Ground state of a quantum graph with one independent loop and eight Dirichlet ends

The wires are AB, AC, AD, BJ, CE, CF, DG, GH, HI, IJ, JK, BO, DO, GO, HO, IO, JO, KO, KO of length 1. On each, the Hamiltonian is −d²/dx². At an end marked O, ψ = 0. At the vertices A to K, ψ is continuous and its outgoing slopes add up to zero. Bound the lowest level λ₁.

Bounds are rounded outwards (lower ones down, upper ones up), and the tabulated energies are rounded up. Gaps come from the printed bounds.

The total length is 19, and cutting AC, CE or CF would isolate a part from O, so rearrangement onto an interval with one free end gives λ₁ ≥ π²/1444 ≥ 0.00683.

The torsion function w solves −w″ = 1. Its vertex values, named after the vertices, obey Σ(own − neighbour's)/ℓ = Σℓ/2, summed over a vertex's wires, of lengths ℓ:

6A − 2B − 2C − 2D = 3
−2A + 6B − 2J = 3
−2A + 6C − 2E − 2F = 3
−2A + 6D − 2G = 3
−2C + 2E = 1
−2C + 2F = 1
−2D + 6G − 2H = 3
−2G + 6H − 2I = 3
−2H + 6I − 2J = 3
−B − I + 4J − K = 2
−2J + 6K = 3

So (A, B, C, D, E, F, G, H, I, J, K) = (2142, 1226, 3277, 1242, 3504, 3504, 903, 786, 774, 855, 512)/454.

wire | ℓ | w, with x from the first end | maximum | ∫w | ∫w²
AB | 1 | 1071/227 − 689x/454 − x²/2 | 4.718 at A | 3.7926 | 14.724
AC | 1 | 1071/227 + 3x − x²/2 | 7.218 at C | 6.0514 | 37.142
AD | 1 | 1071/227 − 673x/454 − x²/2 | 4.718 at A | 3.8102 | 14.847
BJ | 1 | 613/227 − 72x/227 − x²/2 | 2.700 at B | 2.3752 | 5.699
CE | 1 | 3277/454 + x − x²/2 | 7.718 at E | 7.5514 | 57.046
CF | 1 | 3277/454 + x − x²/2 | 7.718 at F | 7.5514 | 57.046
DG | 1 | 621/227 − 56x/227 − x²/2 | 2.736 at D | 2.4457 | 6.029
GH | 1 | 903/454 + 55x/227 − x²/2 | 2.018 at x = 55/227 | 1.9435 | 3.784
HI | 1 | 393/227 + 215x/454 − x²/2 | 1.843 at x = 215/454 | 1.8014 | 3.246
IJ | 1 | 387/227 + 154x/227 − x²/2 | 1.935 at x = 154/227 | 1.8774 | 3.529
JK | 1 | 855/454 − 58x/227 − x²/2 | 1.883 at J | 1.5888 | 2.573
BO | 1 | 613/227 − 999x/454 − x²/2 | 2.700 at B | 1.4336 | 2.664
DO | 1 | 621/227 − 1015x/454 − x²/2 | 2.736 at D | 1.4512 | 2.731
GO | 1 | 903/454 − 338x/227 − x²/2 | 1.989 at G | 1.0778 | 1.493
HO | 1 | 393/227 − 559x/454 − x²/2 | 1.731 at H | 0.9490 | 1.152
IO | 1 | 387/227 − 547x/454 − x²/2 | 1.705 at I | 0.9358 | 1.119
JO | 1 | 855/454 − 314x/227 − x²/2 | 1.883 at J | 1.0250 | 1.347
KO | 1 | 256/227 − 285x/454 − x²/2 | 1.128 at K | 0.6472 | 0.526
KO | 1 | 256/227 − 285x/454 − x²/2 | 1.128 at K | 0.6472 | 0.526

For a positive function, the least value of −w″/w is a lower bound (Barta), so λ₁ ≥ 1/max w ≥ 0.1295. As a trial state, w gives λ₁ ≤ ∫w/∫w² ≈ 48.956/217.22, at most 0.2254.

Grounding one more vertex (ψ = 0 there) gives a lowest level of at most λ₂. The new torsion function peaks at 3 for A, 6.040 for B, 13/8 for C, 6.030 for D, 2.752 for E, 2.752 for F, 7.185 for G, 7.494 for H, 7.517 for I, 7.203 for J and 7.621 for K. With C grounded it has A = 3/2, B = 3/2, D = 3/2, E = 1/2, F = 1/2, G = 3/2, H = 3/2, I = 3/2, J = 3/2, K = 1 and peaks on AB, on AD, on BJ, on DG, on GH, on HI and on IJ, so Barta gives λ₂ ≥ 0.615.

With more digits, the energy of w is 48.9556/217.223 ≈ 0.22537, and its variance is 19/217.223 − 0.22537² ≈ 0.03668. Temple's bound is 0.22537 − 0.03668/(0.615 − 0.22537), so λ₁ ≥ 0.1312, above Barta's 0.1295. Each further step solves −v″ = w and replaces w by v. The table gives its energy and variance, and Temple's bound both with λ₂ ≥ 0.615 and with λ₂ ≥ 0.778, which an exact count of levels proves.

step | upper | variance | lower, with 0.615 | with 0.778 | smaller gap/upper | time so far
1 | 0.2254 | 0.03668 | 0.1312 | 0.1590 | 29% | <1 ms
2 | 0.18397 | 0.00147 | 0.1805 | 0.1814 | 1.4% | 4 ms
3 | 0.18167 | 7.9×10⁻⁵ | 0.18148 | 0.18153 | 0.077% | 6 ms
4 | 0.1815381 | 4.3×10⁻⁶ | 0.1815281 | 0.1815308 | 0.0040% | 9 ms